Moment hierarchy for the spin-1/2 Heisenberg model on the line graph of the PtS net, J = (0.6, −0.5, 0.2, 1, 1)

Spins 1/2 sit on the infinite line graph of the PtS net (a site on each of its bonds, with two sites joined if those bonds meet). Its 3D cell has eight sites (A1 to A8), and A4(0,1,0) is A4 shifted by (0,1,0) cells. Each cell's 24 bonds form five symmetry classes:
class 1, J₁ = 0.6: A1–A2, A3–A4, A5–A8, A6–A7 (making dimers)
class 2, J₂ = −0.5: A1–A4(0,1,0), A2–A3(0,1,0), A5–A6, A7–A8 (making dimers)
class 3, J₃ = 0.2: A1–A3(0,1,0), A2–A4(0,1,0), A5–A7, A6–A8 (making dimers)
class 4, J₄ = 1: A1–A6(1,0,1), A1–A8(0,0,1), A2–A5, A2–A7(1,0,0), A3–A6(1,0,1), A3–A8(0,0,1), A4–A5, A4–A7(1,0,0) (making squares)
class 5, J₅ = 1: A1–A3, A2–A4, A5–A7(1,0,0), A6–A8(−1,0,0) (making dimers)
H = Σ J Sᵢ·Sⱼ counts each bond once, with ħ = 1. Bound the ground-state energy per site, e.

Bounds and proved ranges are rounded outwards (lower ends down, upper ends up), and a tiny safety margin can shift even round values. Gaps and percentages come from the printed numbers.

Let c₁, c₂, c₃, c₄, c₅ be the means of ⟨S·S⟩ over each class. Then e = 0.3 c₁ − 0.25 c₂ + 0.1 c₃ + c₄ + 0.5 c₅. Adding angular momenta shows −c₂ ≥ −1/4 on a bond, c₁ + c₃ ≥ −1 on a two-arm star (A1, A2, A3(0,1,0)), c₁ + 2c₄ + c₅ ≥ −3/2 on a four-arm star (A1, A2, A3, A8(0,0,1), A6(1,0,1)) and 2c₄ + c₅ ≥ −3/4 on a triangle (A1, A3, A8(0,0,1)). Multiplying by 0.25, 0.1, 0.2 and 0.3 and summing gives e ≥ −0.6875.

Any state bounds e from above. These repeat a unit along the given cell vectors, perhaps with commuting or disjoint gates on top, so that interval arithmetic can evaluate them on the infinite lattice.
optimized unit | repeated by | e ≤
eight unentangled spins | (1,0,0) (0,1,0) (0,0,1) | −0.2875 + 10⁻⁶
eight spins with 24 commuting gates exp(−iθSᶻSᶻ), one a bond, in local axes | (1,0,0) (0,1,0) (0,0,1) | −0.4051
one 16-site cluster | (1,0,0) (0,1,1) (0,1,−1) | −0.4175
one 16-site cluster joined by two 4-site gates | (1,0,0) (0,1,1) (0,1,−1) | −0.4242

The matrix ⟨P†Q⟩ over any list of operators is positive semidefinite in every state. A ground state averaged over symmetries keeps its energy, so entries can be equated under translations and 16 point operations, and many vanish or coincide by spin symmetries and time reversal. Optimizing over the remaining entries, or moments, is a semidefinite program, whose dual certificate is verified in interval arithmetic. The list is centred on A1, with 1 included, and reach is the sum of an operator's sites' distances from the centre, in bonds. For example, with A1, A2, A4(0,1,0) as sites 0 to 2, the matrix's real part, summed over components, includes
P \ Q | S₀ | S₁ | S₂ | iS₀×S₁ | iS₀×S₂
S₀ | 3/4 | c₁ | c₂ | −c₁ | −c₂
S₁ | c₁ | 3/4 | c₃ | c₁ | 0
S₂ | c₂ | c₃ | 3/4 | 0 | c₂
iS₀×S₁ | −c₁ | c₁ | 0 | 3/8 − (1/2)c₁ | (1/2)c₃
iS₀×S₂ | −c₂ | 0 | c₂ | (1/2)c₃ | 3/8 − (1/2)c₂

rung | operators added (how many) | moments | e ≥ | relative gap to −0.4242 | uncertified c₁, c₂, c₃, c₄, c₅ | seconds
1 | Sᵢ to reach 1 (7) | 11 | −0.8626 | 103% | −0.75, 0.75, −0.75, −0.25, −0.25 | <0.1
2 | Sᵢ to reach 2 (24) | 57 | −0.8626 | 103% | −0.75, 0.75, −0.75, −0.17, −0.40 | <0.1
3 | Sᵢ·Sⱼ on bonds to reach 3 (30) | 170 | −0.5570 | 31% | −0.50, 0.23, −0.31, −0.21, −0.21 | <0.1
4 | Sᵢ×Sⱼ on bonds to reach 4 (50) | 600 | −0.4812 | 13% | −0.39, 0.19, −0.24, −0.18, −0.22 | 0.2
5 | rank-2 SᵢSⱼ on bonds to reach 3 (30) | 600 | −0.4812 | 13% | −0.39, 0.19, −0.24, −0.18, −0.22 | 0.2
6 | products of spins two steps apart to reach 2 (78) | 1318 | −0.4780 | 13% | −0.39, 0.18, −0.23, −0.19, −0.22 | 1
7 | three-spin products to reach 2 (60) | 1318 | −0.4728 | 11% | −0.38, 0.18, −0.23, −0.17, −0.24 | 1
8 | Sᵢ·Sⱼ on bonds to reach 4 (50); Sᵢ×Sⱼ on bonds to reach 6 (138); rank-2 SᵢSⱼ on bonds to reach 4 (50); three-spin products to reach 3 (140) | 4172 | −0.4621 | 8.9% | −0.38, 0.17, −0.22, −0.13, −0.30 | 29
Rank 2 is the symmetric traceless part of the tensor product, and pairs two steps apart get all three products. Three-spin products live on connected triples, as Sᵢ(Sⱼ·Sₖ) and Sᵢ·(Sⱼ×Sₖ). The levels of a bond require −c₂ ≥ −0.25, but rungs 1 and 2 have −0.75 and −0.75. Rung 3 has −0.23.

Starting from rung 7's −0.4728, each group of operators is either dropped or extended by one shell, and the extensions' gains were used to choose rung 8:
operators | e ≥ if dropped | next reach (how many) | moments | e ≥ if extended
Sᵢ | −0.4789 | 3 (64) | 1974 | −0.4715
Sᵢ·Sⱼ on bonds | −0.4733 | 4 (50) | 1578 | −0.4725
Sᵢ×Sⱼ on bonds | −0.4802 | 5 (94) | 2580 | −0.4671
rank-2 SᵢSⱼ on bonds | −0.4728 | 4 (50) | 1578 | −0.4728
products of spins two steps apart | −0.4746 | 3 (198) | 2904 | −0.4717
three-spin products | −0.4780 | 3 (140) | 1553 | −0.4651
Dropping Sᵢ×Sⱼ on bonds costs most, 0.0074 or 15% of that rung's gap. Of the extensions that were run, that of three-spin products gains most, 0.0077 or 16% of that rung's gap. Adding Sᵢ·Sⱼ on bonds gained 0.3056 at first, but only 0.0005 of that is lost by dropping them now.

Rung 8 raises the −0.6875 worked out above to −0.4621, with a separate certificate that isn't printed. So −0.4621 ≤ e ≤ −0.4242, which is 0.1367 to 0.1746 below the unentangled state's −0.2875. Diagonalizing 16 sites with periods (1,1,0) (1,−1,0) (0,0,1) gives an uncertified −0.4696, which the lower bound rules out for the infinite lattice. Minimizing and maximizing a mean under rung 7 and e ≤ −0.4242 bounds it too.
symmetry-averaged mean | rung 8, uncertified | best trial state | proved range
c₁ | −0.379 | −0.317 | −0.615 to −0.081
c₂ | 0.174 | 0.105 | ≥ −0.017
c₃ | −0.220 | −0.103 | not run
c₄ | −0.131 | −0.048 | not run
c₅ | −0.305 | −0.489 | ≥ −0.712
S·S on A1–A4 (2 steps) | 0.146 | not run | ≥ −0.306
S·S on A1–A6(0,0,1) (2 steps) | 0.044 | not run | −0.113 to 0.233
S·S on A1–A1(1,0,0) (3 steps) | −0.009 | not run | ≥ −0.459
S·S on A1–A3(1,0,0) (3 steps) | −0.018 | not run | not run
S·S on A1–A2(1,0,0) (4 steps) | 0.007 | not run | not run

At other values of J₃, rung 7 and a state with commuting gates, its repeating unit and angles chosen afresh for each row, give these bounds, beside some of the rung's uncertified means:
J₃ | e ≥ | e ≤ | relative gap | c₃ | S·S on A1–A4
−0.4 | −0.4377 | −0.3749 | 17% | 0.01 | 0.13
−0.2 | −0.4411 | −0.3761 | 17% | −0.08 | 0.13
0 | −0.4530 | −0.3849 | 18% | −0.16 | 0.13
0.4 | −0.4994 | −0.4298 | 16% | −0.30 | 0.12
0.6 | −0.5317 | −0.4586 | 16% | −0.35 | 0.11
1 | −0.6122 | −0.5285 | 16% | −0.45 | 0.10